Gap between bands −3 and −2 of a Dirac cone in a rectangular superlattice with plane group pg

In the infinite plane, H = σ·p + U + mσz with p = −i∇ and

U = −0.2 C₁ + 0.3 C₂
m = 0.5 + 0.3 C₃
C₁ = cos x
C₂ = sin x cos y
C₃ = sin 2y

The coordinates are the phases of the reciprocal basis vectors b₁ and b₂, the second anticlockwise of the first, and energies are in units of ħ|b₁| times the cone's velocity. Reciprocal vectors G = (h, j) have integer entries, and |G|² = h² + 0.5j². Number the bands in order as …, −1, 1, …, continuing from the bare cones. Bound Δ = min E₋₂(k) − max E₋₃(k).

Bounds, including those on ‖W‖ and |k| below, are rounded outwards (lower ones down, upper ones up). Percentages and bounds on Δ come from the printed numbers.

Subdivision bounds the two entries of W = U + mσz: −0.11 ≤ 0.5 − 0.2 C₁ + 0.3 C₂ + 0.3 C₃ ≤ 1.11 and −1.11 ≤ −0.5 − 0.2 C₁ + 0.3 C₂ − 0.3 C₃ ≤ 0.11. So ‖W‖ ≤ 1.11.

H has no lowest level, so a truncated matrix A gives no bound by itself. In the window |E| < 1.3, and for |k| ≤ 0.613, an omitted wave keeps a margin d = |G| − 0.613 − 1.11 − 1.3. If every d is positive, the omitted block of H − E has an inverse between ±1/d, even while W is being switched on. So by the Schur complement, with N states kept, bands −3 and −2 lie between levels N/2 − 2 and N/2 − 1 of A − R and the same levels of A + R, where R = Σ W|p⟩⟨p|W/d over the omitted states. A bound counts only if it falls inside the window. Where a coarse search puts the edges:

states | least d | E₋₃ at (1/2, 1/4), in A | certified | E₋₂ at (1/3, 0), in A | certified
22 | (√3 − 0.613) − 2.41 ≈ −1.291 | −0.81361 | no bound | −0.72707 | no bound
46 | (√5.5 − 0.613) − 2.41 ≈ −0.678 | −0.80185 | no bound | −0.71606 | no bound
94 | (√11 − 0.613) − 2.41 ≈ 0.294 | −0.80150 | [−0.80183, −0.80114] | −0.71543 | [−0.71564, −0.71521]
170 | (√19 − 0.613) − 2.41 ≈ 1.336 | −0.801464 | [−0.801465, −0.801463] | −0.715426 | [−0.715427, −0.715425]

In A, E₋₃ is too low with 22, 46 or 94 states, and E₋₂ is too low with 22 or 46 states. The lattice's symmetries, with the spin turned to match and time reversed for each reflection, leave 1/2 of the zone, a quadrilateral with corners X = (1/2, 0), X′ = (−1/2, 0), S = (1/2, 1/2) and S′ = (−1/2, 1/2).

k | bare cones | E₋₃ | E₋₂
(0, 0) | −0.707, −0.707 | [−0.9406, −0.9405] | [−0.6688, −0.6687]
(0, 1/2) | −1.061, −0.354 | [−1.0746, −1.0745] | [−0.5394, −0.5393]
X | −0.866, −0.500 | [−0.8157, −0.8156] | [−0.6981, −0.6980]
S | −0.612, −0.612 | [−0.8309, −0.8308] | [−0.6559, −0.6558]

A is affine in k. On a triangle, the top Ritz value of A + R in the centre's states up to band −3 is convex, and so greatest at a corner. Six triangles give E₋₃ ≤ −0.7046:

corners | top Ritz value there
(0, 0), X′, (0, 1/4) | −0.9225, −0.7046, −0.9547
(0, 1/4), X′, S′ | −0.9445, −0.7351, −0.7635
(0, 1/4), S, S′ | −0.9809, −0.7175, −0.7197
(1/4, 1/8), (0, 0), (0, 1/4) | −0.8719, −0.9236, −0.9762
X, (0, 0), (1/4, 1/8) | −0.7127, −0.9107, −0.8780
X, S, (0, 1/4) | −0.7207, −0.7666, −0.9397

For E₋₂, add to A − R a large multiple of the projector on the centre's states up to band −3. By its rank, the least eigenvalue is still at most the level that bounds E₋₂. That is concave, and so least at a corner. Six triangles give E₋₂ ≥ −0.7987:

corners | least eigenvalue there
(0, 0), X′, (0, 1/4) | −0.6798, −0.7971, −0.6492
(0, 1/4), X′, S′ | −0.6640, −0.7869, −0.7082
(0, 1/4), S, S′ | −0.6292, −0.7242, −0.7238
(1/4, 1/8), (0, 0), (0, 1/4) | −0.6949, −0.6836, −0.6332
X, (0, 0), (1/4, 1/8) | −0.7845, −0.6870, −0.6953
X, S, (0, 1/4) | −0.7987, −0.7047, −0.6617

Conversely, E₋₃ ≥ −0.80089 at about (0.484, 0.258) and E₋₂ ≤ −0.71713 at about (0.365, 0.001), both found by the bisection below, so Δ ≤ 0.08376. The slack is the distance to that, as a share of its size. Now bisect the worst cell repeatedly, each half keeping its parent's bound if that is better.

triangles | max E₋₃ ≤ | min E₋₂ ≥ | Δ ≥ | slack | time
6 + 6 | −0.7046 | −0.7987 | −0.0941 | 212% | 0.6 s
24 + 24 | −0.7765 | −0.7242 | 0.0523 | 38% | 2.7 s
100 + 100 | −0.80078 | −0.71715 | 0.08363 | 0.16% | 12 s

So 0.08363 ≤ Δ ≤ 0.08376. Discarding the cells whose bounds rule them out puts the maximum within 0.054 of (0.484, 0.258) and the minimum within 0.027 of (0.365, 0.001), up to symmetry, so the gap is indirect.